# Finding the square that refutes an approximate density matrix: the π electrons of the molecule C=C(O)S with the three bonds at C1 in one plane

The molecule C₂H₄OS (SMILES C=C(O)S, with its heavy atoms numbered from the left), with the three bonds at C1 in one plane. Bond lengths in Å: C1–C2 1.33. We keep 6 electrons in 4 localized RHF/cc-pVDZ orbitals, and freeze the other 34. Filled in the mean field: 1 = p(O), 2 = p(S), 3 = π(C1–C2). Empty: 4 = π*(C1–C2).

H = Σ h_pq E_pq + ½ Σ (pq|rs) (E_pq E_rs − δ_qr E_ps), where E_pq = a†_p↑ a_q↑ + a†_p↓ a_q↓. It is defined by these rounded integrals, in units of 10 millihartree, with h_pq = h_qp and (pq|rs) = (qp|rs) = (rs|pq). Any others are zero.
h11 = −221, h22 = −169, h33 = −183, h44 = −159, h12 = −1, h13 = −11, h14 = −4, h23 = −9, h24 = 5, h34 = 19
(11|11) = 74, (11|22) = 20, (11|33) = 27, (11|44) = 32, (22|22) = 46, (22|33) = 22, (22|44) = 24, (33|33) = 46, (33|44) = 46, (44|44) = 49
(13|13) = 1, (14|14) = 3, (24|24) = 1, (34|34) = 13
(11|12) = −1, (11|13) = 1, (11|14) = 10, (11|23) = 1, (11|24) = −2, (11|34) = −6, (22|13) = 1, (22|14) = −1, (22|23) = 1, (22|24) = 4, (22|34) = −4, (33|12) = 1, (33|14) = −4, (33|24) = −4, (33|34) = 1, (44|12) = 1, (44|13) = 1, (44|14) = −3, (44|23) = 1, (44|24) = −4, (44|34) = −3
(13|34) = −3, (23|34) = −2

Proved bounds are rounded outwards. Means, estimates and other approximate numbers below are rounded one at a time, so a list of them can miss its exact total in the last digit, and one that shows as zero may just be small.

Several common approximations to the lowest energy E of 6 electrons aren't the energy of any state, so they can fall below E. When one does, its one- and two-electron density matrices must give a negative mean to some operator that is really nonnegative. The aim is to find a simple one, a square |A|² = A†A, since the same squares are what a rigorous lower bound would need.

## A trial state

H is small enough to diagonalize numerically, so we use the ground state and its energy to choose a short trial state, allowing up to six configurations and 20 determinants in all. For an upper bound, mix these configurations, where |↑22↓⟩ means a†_1↑ a†_2↑ a†_2↓ a†_3↑ a†_3↓ a†_4↓ acting on the vacuum, and so on:
φ1 = |2220⟩
φ2 = |2202⟩
φ3 = |↑22↓⟩ − |↓22↑⟩
φ4 = |2↑2↓⟩ − |2↓2↑⟩
φ5 = |22↑↓⟩ − |22↓↑⟩
φ6 = |0222⟩
The determinant |2220⟩ has the energy −2·221 − 2·169 − 2·183 + 74 + 46 + 46 + 4·20 + 4·27 + 4·22 − 2·1 = −706. By the Slater–Condon rules, the lower triangle of ⟨φi|H + 706|φj⟩ is
φ1: 0
φ2: 13, 73
φ3: −2, 6, 112
φ4: −2, 4, −2, 90
φ5: 0, −8, 14, 10, 96
φ6: 3, 1, −28, 0, 0, 165
Take ψ = 100 φ1 − 18 φ2 + 3 φ3 + 3 φ4 − 2 φ5 − φ6. Then ⟨ψ|H + 706|ψ⟩ = −25557 and ⟨ψ|ψ⟩ = 10369, so E ≤ −706 − 25557/10369 ≤ −708.46.

## Three approximations

For each excited configuration φk, let v be its matrix element with φ1, d its diagonal element in the matrix above, and s = ⟨φk|φk⟩. Second-order (Epstein–Nesbet) perturbation theory gives it the amplitude −v/d and lowers the energy by v²/d. Treating the excitations as independent solves each 2 × 2 problem with φ1 exactly, which lowers the energy by √((d/2s)² + v²/s) − d/2s. The coupled electron pair approximation CEPA(0) keeps the couplings between the excitations, and solves Σ_l K_kl t_l = −v_k, with K the excited configurations' block of the matrix above. Each excitation then lowers the energy by −v t. We confine all three methods to these configurations, which we picked from the single and double excitations of φ1 in the ground state.

| configuration | v | d | s | second order | independent | CEPA(0) t | −v t |
| --- | --- | --- | --- | --- | --- | --- | --- |
| φ2 | 13 | 73 | 1 | 2.315 | 2.246 | −0.1846 | 2.400 |
| φ3 | −2 | 112 | 2 | 0.036 | 0.036 | 0.028 | 0.056 |
| φ4 | −2 | 90 | 2 | 0.044 | 0.044 | 0.0336 | 0.067 |
| φ5 | 0 | 96 | 2 | 0.000 | 0.000 | −0.023 | 0.000 |
| φ6 | 3 | 165 | 1 | 0.055 | 0.055 | −0.0123 | 0.037 |

The energies are about −708.45 from second-order perturbation theory, −708.38 from independent excitations and −708.56 from CEPA(0). Diagonalizing gives E ≈ −708.51 (computed, not proved), so one of them is too low. Consider CEPA(0).

## Its density matrices

The linear equations make ⟨u|H − E₁|u⟩ stationary, for u = φ1 + Σ t φ and E₁ the energy of φ1, and its value is then Σ v t. So the method's energy is Σ w ⟨u|H|u⟩ for these unnormalized vectors u and weights w, with the amplitudes rounded:
u1 = φ1 − 0.185 φ2 + 0.028 φ3 + 0.034 φ4 − 0.023 φ5 − 0.012 φ6, with w = 1
u2 = φ1, with w = −0.039307
The last weight makes Σ w ⟨u|u⟩ = 1. With these rounded amplitudes, taking the means of all one- and two-electron operators by the same rule gives the energy −708.56 and the occupations (1.998, 1.998, 1.930, 0.074), after rounding. Only φ1 has a negative weight. So a square can be negative only if it is smaller on u1 than on φ1, for their lengths.

## The search

Let P_pp = a_p↓ a_p↑ and P_pq = a_q↓ a_p↑ + a_p↓ a_q↑ remove singlet pairs, let R_pq = (√2 a_q↑ a_p↑, a_q↓ a_p↑ + a_q↑ a_p↓, √2 a_q↓ a_p↓) remove a triplet pair, and let S_pq = ½ a_p† σ a_q, with σ the Pauli matrices. Write P12 for P_pq with p = 1 and q = 2, and so on, and sum a vector's square over its components. Squares of the P and R make up the D condition, those of their adjoints the Q condition, and those of the E and S the G condition. In each of the six types P, R, P†, R†, E and S, start from an operator A that annihilates φ1, and an operator B that takes φ1, or another configuration, to the same place as A takes an excited configuration. The mean of |A + cB|² is least at c = −⟨A†B⟩/⟨B†B⟩, where it is ⟨A†A⟩ − ⟨A†B⟩²/⟨B†B⟩. To find such pairs, compute these means for every A that annihilates φ1 and every B of its type that doesn't, apart from the E_pp and S_pp.

Of the 35 pairs with |⟨A†B⟩| > 0.02 and ⟨B†B⟩ > 0.1, the table has the eight with the largest ⟨A†B⟩²/⟨B†B⟩, taking at most two of each type.

| A | B | ⟨A†A⟩ | ⟨A†B⟩ | ⟨B†B⟩ | least mean |
| --- | --- | --- | --- | --- | --- |
| P24 | P22 | 0.0760 | 0.0680 | 0.9977 | 0.0714 |
| P44 | P33 | 0.0344 | −0.1850 | 0.9647 | −0.0011 |
| R14 | R12 | 0.2155 | 0.2040 | 5.9875 | 0.2085 |
| R34 | R23 | 0.0125 | −0.2040 | 5.7845 | 0.0053 |
| P24† | P44† | 0.0046 | −0.0680 | 0.9607 | −0.0002 |
| P33† | P44† | 0.0342 | −0.1850 | 0.9607 | −0.0014 |
| E34 | E43 | 0.07057 | −0.37000 | 1.92738 | −0.0005 |
| S34 | S43 | 0.0513 | 0.2775 | 1.4439 | −0.0020 |

An operator can take part in several excitations, and then it needs a partner for each. So in each type, take up to ten operators from the leading pairs, and try every set of two to four of them that has an A and a B and is connected by means above 0.02 in size. The best set is the one whose matrix of means ⟨X†Y⟩ has the lowest eigenvalue, after a penalty for each extra operator. Of the 98 sets tried, here is the best in each type, unless it has only two operators, with the lower triangle of its matrix of means.

For removing a triplet pair:
R34: 0.0125
R13: −0.1660, 5.7859
R23: −0.2040, −0.0057, 5.7845
Before rounding, its lowest eigenvalue is about 0.0005.

For moving an electron:
E23: 0.0023
E34: 0.0126, 0.0706
E43: −0.0680, −0.3700, 1.9274
Before rounding, its lowest eigenvalue is about −0.0008.

## A negative square

Among the best sets of each type, the most negative eigenvalue is about −0.0019, and comes from moving an electron with a spin matrix. Rounding its eigenvector gives the square
|S34 − 0.19 S43|²
Its matrix elements ⟨u|·|u⟩ in u1 and u2 are about 0.00014 and 0.05415. With their weights these add up to about −0.00199, and exact arithmetic confirms that the sum is negative. In ψ, which is a real state, the same square has the mean 0.00024.

## Result

So it is proved that no state, pure or mixed, has these density matrices: they break the G condition. The lowest eigenvalues of the whole D, Q and G matrices, in these operators, are about −0.0014, −0.0017 and −0.0029. Imposing all three conditions and minimizing gives a lower bound of about −708.51 (computed, not proved), which rules out the approximate energy too, by 0.05.

# The same method for one C–C π bond and two lone pairs of the molecule C=C(O)S with the three bonds at C1 each 24° out of plane

The molecule C₂H₄OS (SMILES C=C(O)S, with its heavy atoms numbered from the left), with the three bonds at C1 each 24° out of plane. Bond lengths in Å: C1–C2 1.33. We keep 6 electrons in 4 localized RHF/cc-pVDZ orbitals, and freeze the other 34. Filled in the mean field: 1 = p(O), 2 = p(S), 3 = π(C1–C2). Empty: 4 = π*(C1–C2).

H = Σ h_pq E_pq + ½ Σ (pq|rs) (E_pq E_rs − δ_qr E_ps), where E_pq = a†_p↑ a_q↑ + a†_p↓ a_q↓. It is defined by these rounded integrals, in units of 10 millihartree, with h_pq = h_qp and (pq|rs) = (qp|rs) = (rs|pq). Any others are zero.
h11 = −220, h22 = −169, h33 = −179, h44 = −162, h12 = −2, h13 = −9, h14 = −3, h23 = −8, h24 = 6, h34 = 16
(11|11) = 73, (11|22) = 20, (11|33) = 26, (11|44) = 34, (22|22) = 46, (22|33) = 21, (22|44) = 25, (33|33) = 47, (33|44) = 44, (44|44) = 49
(13|13) = 1, (14|14) = 4, (24|24) = 2, (34|34) = 12
(11|12) = −1, (11|14) = 11, (11|23) = 1, (11|24) = −2, (11|34) = −6, (22|13) = 1, (22|14) = −1, (22|24) = 4, (22|34) = −4, (33|12) = 1, (33|14) = −4, (33|24) = −4, (33|34) = 4, (44|12) = 1, (44|13) = 1, (44|14) = −3, (44|23) = 1, (44|24) = −4, (44|34) = −4
(13|14) = −1, (13|34) = −2, (23|34) = −2

Several common approximations to the lowest energy E of 6 electrons aren't the energy of any state, so they can fall below E.

## A trial state

H is small enough to diagonalize numerically, so we use the ground state and its energy to choose a short trial state, allowing up to six configurations and 20 determinants in all. For an upper bound, mix these configurations, where |22↑↓⟩ means a†_1↑ a†_1↓ a†_2↑ a†_2↓ a†_3↑ a†_4↓ acting on the vacuum, and so on:
φ1 = |2220⟩
φ2 = |2202⟩
φ3 = |22↑↓⟩ − |22↓↑⟩
φ4 = |0222⟩
φ5 = |2022⟩
φ6 = |↑2↓2⟩ − |↓2↑2⟩
The determinant |2220⟩ has the energy −2·220 − 2·169 − 2·179 + 73 + 46 + 47 + 4·20 + 4·26 + 4·21 − 2·1 = −704. By the Slater–Condon rules, the lower triangle of ⟨φi|H + 704|φj⟩ is
φ1: 0
φ2: 12, 74
φ3: 2, −14, 90
φ4: 4, 1, 2, 158
φ5: 2, 0, 0, 0, 133
φ6: 0, −10, −6, −10, 0, 166
Take ψ = 100 φ1 − 17 φ2 − 5 φ3 − 2 φ4 − φ5 − φ6. Then ⟨ψ|H + 704|ψ⟩ = −22945 and ⟨ψ|ψ⟩ = 10346, so E ≤ −704 − 22945/10346 ≤ −706.21.

## Three approximations

| configuration | v | d | s | second order | independent | CEPA(0) t | −v t |
| --- | --- | --- | --- | --- | --- | --- | --- |
| φ2 | 12 | 74 | 1 | 1.946 | 1.897 | −0.17305 | 2.077 |
| φ3 | 2 | 90 | 2 | 0.044 | 0.044 | −0.0495 | 0.099 |
| φ4 | 4 | 158 | 1 | 0.101 | 0.101 | −0.0245 | 0.098 |
| φ5 | 2 | 133 | 1 | 0.030 | 0.030 | −0.015 | 0.030 |
| φ6 | 0 | 166 | 2 | 0.000 | 0.000 | −0.014 | 0.000 |

The energies are about −706.12 from second-order perturbation theory, −706.07 from independent excitations and −706.30 from CEPA(0). Diagonalizing gives E ≈ −706.25 (computed, not proved), so one of them is too low. Consider CEPA(0).

## Its density matrices

The linear equations make ⟨u|H − E₁|u⟩ stationary, for u = φ1 + Σ t φ and E₁ the energy of φ1, and its value is then Σ v t. So the method's energy is Σ w ⟨u|H|u⟩ for these unnormalized vectors u and weights w, with the amplitudes rounded:
u1 = φ1 − 0.173 φ2 − 0.05 φ3 − 0.024 φ4 − 0.015 φ5 − 0.014 φ6, with w = 1
u2 = φ1, with w = −0.036122
With these rounded amplitudes, taking the means of all one- and two-electron operators by the same rule gives the energy −706.30 and the occupations (1.998, 2.000, 1.935, 0.067), after rounding. Only φ1 has a negative weight. So a square can be negative only if it is smaller on u1 than on φ1, for their lengths.

## The search

Of the 26 pairs with |⟨A†B⟩| > 0.02 and ⟨B†B⟩ > 0.1, the table has the eight with the largest ⟨A†B⟩²/⟨B†B⟩, taking at most two of each type.

| A | B | ⟨A†A⟩ | ⟨A†B⟩ | ⟨B†B⟩ | least mean |
| --- | --- | --- | --- | --- | --- |
| P34 | P33 | 0.0120 | −0.1000 | 0.9647 | 0.0016 |
| P44 | P33 | 0.0311 | −0.1730 | 0.9647 | 0.0001 |
| R14 | R13 | 0.1971 | −0.2481 | 5.7996 | 0.1865 |
| R24 | R23 | 0.2004 | −0.2481 | 5.8029 | 0.1898 |
| P33† | P44† | 0.0299 | −0.1730 | 0.9639 | −0.0011 |
| P34† | P44† | 0.0100 | 0.1000 | 0.9639 | −0.0004 |
| E34 | E43 | 0.07025 | −0.34600 | 1.93776 | 0.0085 |
| S34 | S43 | 0.0452 | 0.2595 | 1.4458 | −0.0014 |

Of the 68 sets tried, here is the best in each type, unless it has only two operators, with the lower triangle of its matrix of means.

For removing a singlet pair:
P44: 0.0311
P11: −0.0240, 0.9990
P33: −0.1730, 0.0042, 0.9647
P13: 0.0280, 0.0048, 0.0007, 1.9340
Before rounding, its lowest eigenvalue is about −0.0008.

For moving an electron:
E14: 0.0015
E41: −0.0480, 1.9328
E43: 0.0280, 0.0000, 1.9378
Before rounding, its lowest eigenvalue is about −0.0001.

## A negative square

Among the best sets of each type, the most negative eigenvalue is about −0.0013, and comes from moving an electron with a spin matrix. Rounding its eigenvector gives the square
|S34 − 0.18 S43|²
Its matrix elements ⟨u|·|u⟩ in u1 and u2 are about 0.00037 and 0.04860. With their weights these add up to about −0.00139, and exact arithmetic confirms that the sum is negative. In ψ, which is a real state, the same square has the mean 0.00029.

## Result

So it is proved that no state, pure or mixed, has these density matrices: they break the G condition. The lowest eigenvalues of the whole D, Q and G matrices, in these operators, are about −0.0012, −0.0015 and −0.0026. Imposing all three conditions and minimizing gives a lower bound of about −706.25 (computed, not proved), which rules out the approximate energy too, by 0.05.

# The same method for one Cl–O σ bond and two lone pairs of methyl hypochlorite with its C–O bond stretched to 1.65 Å

Methyl hypochlorite (CH₃ClO, SMILES COCl), with its C–O bond stretched from 1.40 to 1.65 Å. Bond lengths in Å: O–Cl 1.71. We keep 6 electrons in 4 localized RHF/cc-pVDZ orbitals, and freeze the other 28. Filled in the mean field: 1 = s(Cl), 2 = σ(O–Cl), 3 = p(Cl). Empty: 4 = σ*(O–Cl).

H = Σ h_pq E_pq + ½ Σ (pq|rs) (E_pq E_rs − δ_qr E_ps), where E_pq = a†_p↑ a_q↑ + a†_p↓ a_q↓. It is defined by these rounded integrals, in units of 10 millihartree, with h_pq = h_qp and (pq|rs) = (qp|rs) = (rs|pq). Any others are zero.
h11 = −331, h22 = −298, h33 = −274, h44 = −235, h12 = −25, h14 = 11, h24 = 28
(11|11) = 61, (11|22) = 40, (11|33) = 53, (11|44) = 42, (22|22) = 65, (22|33) = 40, (22|44) = 57, (33|33) = 54, (33|44) = 41, (44|44) = 56
(12|12) = 3, (13|13) = 11, (14|14) = 6, (23|23) = 2, (24|24) = 17, (34|34) = 2
(11|12) = −1, (11|14) = 3, (11|24) = −11, (22|12) = 5, (22|14) = −7, (22|24) = 8, (33|12) = 2, (33|14) = −1, (33|24) = −9, (44|12) = 2, (44|14) = −4, (44|24) = 7
(12|14) = −4, (12|24) = −1, (13|23) = 2, (13|34) = −2, (14|24) = −1, (23|34) = −2

Several common approximations to the lowest energy E of 6 electrons aren't the energy of any state, so they can fall below E.

## A trial state

H is small enough to diagonalize numerically, so we use the ground state and its energy to choose a short trial state, allowing up to six configurations and 20 determinants in all. For an upper bound, mix these configurations, where |↑↓22⟩ means a†_1↑ a†_2↓ a†_3↑ a†_3↓ a†_4↑ a†_4↓ acting on the vacuum, and so on:
φ1 = |2220⟩
φ2 = |2022⟩
φ3 = |↑↓22⟩ − |↓↑22⟩
φ4 = |0222⟩
φ5 = |2↑2↓⟩ − |2↓2↑⟩
φ6 = |↑22↓⟩ − |↓22↑⟩
The determinant |2220⟩ has the energy −2·331 − 2·298 − 2·274 + 61 + 65 + 54 + 4·40 + 4·53 + 4·40 − 2·3 − 2·11 − 2·2 = −1126. By the Slater–Condon rules, the lower triangle of ⟨φi|H + 1126|φj⟩ is
φ1: 0
φ2: 17, 123
φ3: 2, −38, 280
φ4: 6, 3, −26, 197
φ5: 4, 2, −10, 8, 150
φ6: 2, 2, −48, −12, 30, 176
Take ψ = 100 φ1 − 14 φ2 − 3 φ3 − 3 φ4 − 2 φ5 − 2 φ6. Then ⟨ψ|H + 1126|ψ⟩ = −28783 and ⟨ψ|ψ⟩ = 10239, so E ≤ −1126 − 28783/10239 ≤ −1128.81.

## Three approximations

| configuration | v | d | s | second order | independent | CEPA(0) t | −v t |
| --- | --- | --- | --- | --- | --- | --- | --- |
| φ2 | 17 | 123 | 1 | 2.350 | 2.306 | −0.14726 | 2.503 |
| φ3 | 2 | 280 | 2 | 0.014 | 0.014 | −0.034 | 0.068 |
| φ4 | 6 | 197 | 1 | 0.183 | 0.183 | −0.0329 | 0.197 |
| φ5 | 4 | 150 | 2 | 0.107 | 0.107 | −0.0217 | 0.087 |
| φ6 | 2 | 176 | 2 | 0.023 | 0.023 | −0.0175 | 0.035 |

The energies are about −1128.68 from second-order perturbation theory, −1128.63 from independent excitations and −1128.89 from CEPA(0). Diagonalizing gives E ≈ −1128.84 (computed, not proved), so one of them is too low. Consider CEPA(0).

## Its density matrices

The linear equations make ⟨u|H − E₁|u⟩ stationary, for u = φ1 + Σ t φ and E₁ the energy of φ1, and its value is then Σ v t. So the method's energy is Σ w ⟨u|H|u⟩ for these unnormalized vectors u and weights w, with the amplitudes rounded:
u1 = φ1 − 0.147 φ2 − 0.034 φ3 − 0.033 φ4 − 0.022 φ5 − 0.017 φ6, with w = 1
u2 = φ1, with w = −0.026556
With these rounded amplitudes, taking the means of all one- and two-electron operators by the same rule gives the energy −1128.89 and the occupations (1.995, 1.954, 2.000, 0.052), after rounding. Only φ1 has a negative weight. So a square can be negative only if it is smaller on u1 than on φ1, for their lengths.

## The search

Of the 34 pairs with |⟨A†B⟩| > 0.02 and ⟨B†B⟩ > 0.1, the table has the eight with the largest ⟨A†B⟩²/⟨B†B⟩, taking at most two of each type.

| A | B | ⟨A†A⟩ | ⟨A†B⟩ | ⟨B†B⟩ | least mean |
| --- | --- | --- | --- | --- | --- |
| P44 | P12 | 0.0250 | 0.0680 | 1.9531 | 0.0226 |
| P44 | P22 | 0.0250 | −0.1470 | 0.9751 | 0.0028 |
| R14 | R12 | 0.1395 | −0.1161 | 5.8453 | 0.1372 |
| P12† | P44† | 0.00462 | 0.06800 | 0.97344 | −0.0001 |
| P22† | P44† | 0.0216 | −0.1470 | 0.9734 | −0.0006 |
| E24 | E41 | 0.0475 | 0.0680 | 1.9490 | 0.0451 |
| E24 | E42 | 0.04747 | −0.29400 | 1.94940 | 0.0031 |
| S24 | S42 | 0.03415 | 0.22050 | 1.46060 | 0.0009 |

Of the 109 sets tried, here is the best in each type, unless it has only two operators, with the lower triangle of its matrix of means.

For removing a singlet pair:
P44: 0.0250
P11: −0.0330, 0.9960
P22: −0.1470, 0.0049, 0.9751
P12: 0.0680, 0.0092, 0.0015, 1.9531
Before rounding, its lowest eigenvalue is about −0.0006.

For removing a triplet pair:
R14: 0.1395
R24: 0.0345, 0.0152
R12: −0.1161, 0.1031, 5.8453
Before rounding, its lowest eigenvalue is about 0.0034.

For moving an electron:
E14: 0.0056
E24: −0.0107, 0.0475
E41: −0.0660, 0.0680, 1.9490
E42: 0.0680, −0.2940, 0.0007, 1.9494
Before rounding, its lowest eigenvalue is about −0.0009.

For moving an electron with a spin matrix:
S24: 0.0341
S41: −0.0510, 1.4609
S42: 0.2205, −0.0006, 1.4606
Before rounding, its lowest eigenvalue is about −0.0009.

## A negative square

Among the best sets of each type, the most negative eigenvalue is about −0.0009, and comes from moving an electron. Rounding its eigenvector gives the square
|−0.93 E14 + E24 − 0.07 E41 + 0.18 E42|²
Its matrix elements ⟨u|·|u⟩ in u1 and u2 are about 0.00029 and 0.07460. With their weights these add up to about −0.00169, and exact arithmetic confirms that the sum is negative. In ψ, which is a real state, the same square has the mean 0.00065.

## Result

So it is proved that no state, pure or mixed, has these density matrices: they break the G condition. The lowest eigenvalues of the whole D, Q and G matrices, in these operators, are about −0.0006, −0.0008 and −0.0014. Imposing all three conditions and minimizing gives a lower bound of about −1128.84 (computed, not proved), which rules out the approximate energy too, by 0.05.

# The same method for one Cl–O σ bond and two lone pairs of methyl hypochlorite with its C–O bond stretched to 2.80 Å

Methyl hypochlorite (CH₃ClO, SMILES COCl), with its C–O bond stretched from 1.40 to 2.80 Å. Bond lengths in Å: O–Cl 1.71. We keep 6 electrons in 4 localized RHF/cc-pVDZ orbitals, and freeze the other 28. Filled in the mean field: 1 = s(Cl), 2 = σ(O–Cl), 3 = p(Cl). Empty: 4 = σ*(O–Cl).

H = Σ h_pq E_pq + ½ Σ (pq|rs) (E_pq E_rs − δ_qr E_ps), where E_pq = a†_p↑ a_q↑ + a†_p↓ a_q↓. It is defined by these rounded integrals, in units of 10 millihartree, with h_pq = h_qp and (pq|rs) = (qp|rs) = (rs|pq). Any others are zero.
h11 = −327, h22 = −295, h33 = −271, h44 = −224, h12 = −25, h14 = 9, h24 = 30
(11|11) = 61, (11|22) = 40, (11|33) = 53, (11|44) = 40, (22|22) = 64, (22|33) = 41, (22|44) = 57, (33|33) = 53, (33|44) = 39, (44|44) = 57
(12|12) = 3, (13|13) = 11, (14|14) = 5, (23|23) = 2, (24|24) = 17, (34|34) = 2
(11|12) = −1, (11|14) = 3, (11|24) = −11, (22|12) = 5, (22|14) = −7, (22|24) = 6, (33|12) = 2, (33|14) = −1, (33|24) = −9, (44|12) = 2, (44|14) = −4, (44|24) = 8
(12|14) = −4, (12|24) = −1, (13|23) = 2, (13|34) = −2, (14|24) = −1, (23|34) = −2

Several common approximations to the lowest energy E of 6 electrons aren't the energy of any state, so they can fall below E.

## A trial state

H is small enough to diagonalize numerically, so we use the ground state and its energy to choose a short trial state, allowing up to six configurations and 20 determinants in all. For an upper bound, mix these configurations, where |↑↓22⟩ means a†_1↑ a†_2↓ a†_3↑ a†_3↓ a†_4↑ a†_4↓ acting on the vacuum, and so on:
φ1 = |2220⟩
φ2 = |2022⟩
φ3 = |↑↓22⟩ − |↓↑22⟩
φ4 = |0222⟩
φ5 = |2↑2↓⟩ − |2↓2↑⟩
The determinant |2220⟩ has the energy −2·327 − 2·295 − 2·271 + 61 + 64 + 53 + 4·40 + 4·53 + 4·41 − 2·3 − 2·11 − 2·2 = −1104. By the Slater–Condon rules, the lower triangle of ⟨φi|H + 1104|φj⟩ is
φ1: 0
φ2: 17, 123
φ3: 2, −38, 288
φ4: 5, 3, −26, 204
φ5: 4, 8, −6, 8, 150
Take ψ = 100 φ1 − 14 φ2 − 3 φ3 − 2 φ4 − 2 φ5. Then ⟨ψ|H + 1104|ψ⟩ = −27180 and ⟨ψ|ψ⟩ = 10226, so E ≤ −1104 − 27180/10226 ≤ −1106.65.

## Three approximations

| configuration | v | d | s | second order | independent | CEPA(0) t | −v t |
| --- | --- | --- | --- | --- | --- | --- | --- |
| φ2 | 17 | 123 | 1 | 2.35 | 2.31 | −0.145 | 2.47 |
| φ3 | 2 | 288 | 2 | 0.01 | 0.01 | −0.029 | 0.06 |
| φ4 | 5 | 204 | 1 | 0.12 | 0.12 | −0.025 | 0.13 |
| φ5 | 4 | 150 | 2 | 0.11 | 0.11 | −0.0187 | 0.07 |

The energies are about −1106.59 from second-order perturbation theory, −1106.55 from independent excitations and −1106.73 from CEPA(0). Diagonalizing gives E ≈ −1106.70 (computed, not proved), so one of them is too low. Consider CEPA(0).

## Its density matrices

The linear equations make ⟨u|H − E₁|u⟩ stationary, for u = φ1 + Σ t φ and E₁ the energy of φ1, and its value is then Σ v t. So the method's energy is Σ w ⟨u|H|u⟩ for these unnormalized vectors u and weights w, with the amplitudes rounded:
u1 = φ1 − 0.145 φ2 − 0.029 φ3 − 0.025 φ4 − 0.019 φ5, with w = 1
u2 = φ1, with w = −0.024054
With these rounded amplitudes, taking the means of all one- and two-electron operators by the same rule gives the energy −1106.73 and the occupations (1.997, 1.956, 2.000, 0.047), after rounding. Only φ1 has a negative weight. So a square can be negative only if it is smaller on u1 than on φ1, for their lengths.

## The search

Of the 24 pairs with |⟨A†B⟩| > 0.02 and ⟨B†B⟩ > 0.1, the table has the eight with the largest ⟨A†B⟩²/⟨B†B⟩, taking at most two of each type.

| A | B | ⟨A†A⟩ | ⟨A†B⟩ | ⟨B†B⟩ | least mean |
| --- | --- | --- | --- | --- | --- |
| P44 | P12 | 0.0233 | 0.0580 | 1.9560 | 0.0216 |
| P44 | P22 | 0.0233 | −0.1450 | 0.9766 | 0.0018 |
| R14 | R12 | 0.13336 | −0.09747 | 5.85784 | 0.1317 |
| P12† | P44† | 0.00336 | 0.05800 | 0.97595 | −0.0001 |
| P22† | P44† | 0.0210 | −0.1450 | 0.9759 | −0.0005 |
| E24 | E41 | 0.0452 | 0.0580 | 1.9526 | 0.0435 |
| E24 | E42 | 0.0452 | −0.2900 | 1.9533 | 0.0021 |
| S24 | S42 | 0.0328 | 0.2175 | 1.4639 | 0.0005 |

Of the 64 sets tried, here is the best in each type, unless it has only two operators, with the lower triangle of its matrix of means.

For removing a singlet pair:
P44: 0.0233
P11: −0.0250, 0.9977
P22: −0.1450, 0.0036, 0.9766
P12: 0.0580, 0.0084, 0.0015, 1.9560
Before rounding, its lowest eigenvalue is about −0.0005.

For moving an electron:
E14: 0.0029
E24: −0.0099, 0.0452
E41: −0.0500, 0.0580, 1.9526
E42: 0.0580, −0.2900, 0.0000, 1.9533
Before rounding, its lowest eigenvalue is about −0.0002.

For moving an electron with a spin matrix:
S24: 0.0328
S41: −0.0435, 1.4645
S42: 0.2175, 0.0000, 1.4639
Before rounding, its lowest eigenvalue is about −0.0008.

## A negative square

Among the best sets of each type, the most negative eigenvalue is about −0.0008, and comes from moving an electron with a spin matrix. Rounding its eigenvector gives the square
|S24 + 0.03 S41 − 0.15 S42|²
Its matrix elements ⟨u|·|u⟩ in u1 and u2 are about 0.00004 and 0.03510. With their weights these add up to about −0.00080, and exact arithmetic confirms that the sum is negative. In ψ, which is a real state, the same square has the mean 0.00015.

## Result

So it is proved that no state, pure or mixed, has these density matrices: they break the G condition. The lowest eigenvalues of the whole D, Q and G matrices, in these operators, are about −0.0005, −0.0006 and −0.0011. Imposing all three conditions and minimizing gives a lower bound of about −1106.70 (computed, not proved), which rules out the approximate energy too, by 0.03.